Ground-state energy in 4 dimensions of matter with the softened repulsion 1/(r² + 1)^(5/2)

Identical classical particles lie in 4 dimensions at mean density 1, with the pair energy v(r) = 1/(r² + 1)^(5/2). Bound e₀, the infimum of the energy per particle e over all periodic configurations, with any cell and any number of particles in it.

Bounds are rounded outwards (lower ones down, upper ones up). Gaps come from the printed bounds, and shares of the slack are rounded so that they add up.

The potential is a mixture of Gaussians, v = ∫ exp(−τr²) dμ with dμ = τ^(3/2) exp(−τ) dτ/Γ(5/2). Each is positive and has a positive transform, so it contributes at least the larger of 0 and [(π/τ)² − 1]/2. So split v at τ = π into the narrow part s and the wide part w, with ŵ(k) = ∫₀^π (π/τ)² exp(−π²k²/τ) dμ. Poisson summation gives
e = b + ½ Σ n s(r) + ½ Σ m ŵ(k),
where n is the mean number of partners at distance r, m ≥ 0 is the Bragg intensity at |k| > 0 (1 for each reciprocal vector of a lattice), and transforms use exp(−2πik·x). Both sums are nonnegative, as in Onsager's argument, so e₀ ≥ b = [ŵ(0) − w(0)]/2 ≈ (12.999073 − 0.720369)/2, which rounds down to 6.139352.

Crystals, with both sums taken over all shells and their tails bounded:
crystal | first two r (n) | ½ Σ n s | first two k (m) | ½ Σ m ŵ | e, at most
D₄ | 1.189 (24), 1.682 (24) | 0.012898 | 1.189 (24), 1.682 (24) | 0.023000 | 6.17525
A₄* | 1.094 (10), 1.34 (20) | 0.01461 | 1.156 (20), 1.636 (30) | 0.02612 | 6.18009
A₄ | 1.156 (20), 1.636 (30) | 0.01430 | 1.094 (10), 1.34 (20) | 0.02734 | 6.18100
ℤ⁴ | 1 (8), 1.414 (24) | 0.02130 | 1 (8), 1.414 (24) | 0.04415 | 6.20481

The sums can't both be small. For any radial Schwartz function g, Σ n g(r) − Σ m ĝ(k) = ĝ(0) − g(0), so g ≤ s and ĝ ≥ −ŵ give Cohn and Kumar's bound e₀ ≥ b + [ĝ(0) − g(0)]/2. One shell, the same in r and k, satisfies this identity for every cubic in x = πr² times e⁻ˣ if x² − 6x + 6 = 0 and n = m = eˣ/(x − 1). The larger root is x = 4.732, so r = 1.2273 and n = 30.42. A cubic can thus gain at most (30.42/2)(0.0007647 + 0.001328), which rounds up to 0.0319. With x = πr² and y = πk², the transform takes x, x², x³ times e⁻ˣ to 2 − y, 6 − 6y + y², 24 − 36y + 12y² − y³ times e⁻ʸ. So
g = (−0.0791 + 0.00399x + 0.0239x² − 0.00368x³) e⁻ˣ has
ĝ = (−0.01604 − 0.01491y − 0.02026y² + 0.00368y³) e⁻ʸ.
Interval arithmetic proves both inequalities for this pair, which gains 0.03153: e₀ ≥ 6.1708.

Optimized polynomials, verified in the same way. Gaps are relative to the correlation energy, 0.4045, by which the upper bound undercuts the 6.5797 of uncorrelated particles. The shells (uncertified) are the first with a weight over 0.001 in the relaxed optimum, the cheapest n, m ≥ 0 that obey Poisson's formula to that degree. No configuration need have them.
degree | r (n) | k (m) | lower bound | gap | seconds
3 | 1.227 (30.4) | 1.227 (30.4) | 6.17118 | 1.0% | 0.07
7 | 1.206 (26.9), 1.938 (101) | 1.207 (26.9), 1.938 (101) | 6.17349 | 0.44% | 0.1
11 | 1.204 (26.5), 1.904 (83.1) | 1.205 (26.5), 1.904 (83.1) | 6.17370 | 0.38% | 0.2
19 | 1.204 (26.4), 1.891 (76.1) | 1.204 (26.4), 1.891 (76.1) | 6.17377 | 0.37% | 0.2
31 | 1.204 (26.4), 1.89 (75.7) | 1.204 (26.4), 1.89 (75.7) | 6.17377 | 0.37% | 0.3
So 6.17377 ≤ e₀ ≤ 6.17525.

On the D₄ crystal, the slack n (s − g)/2 or m (ŵ + ĝ)/2 of the last g is shared as 4.0% at r = 1.189, 37.0% at r = 1.682, 6.5% at r = 2.06, 5.2% at k = 1.189, 39.8% at k = 1.682, 6.7% at k = 2.06 and 0.8% farther out.

With the g of degree 31, Σ n (s − g) is at most twice the gap of 0.00148 in any configuration at least as good as the best crystal here. For r ≤ 0.95, s − g ≥ 0.0045, so a particle averages at most 0.66 partners there, where an ideal gas has 4.0.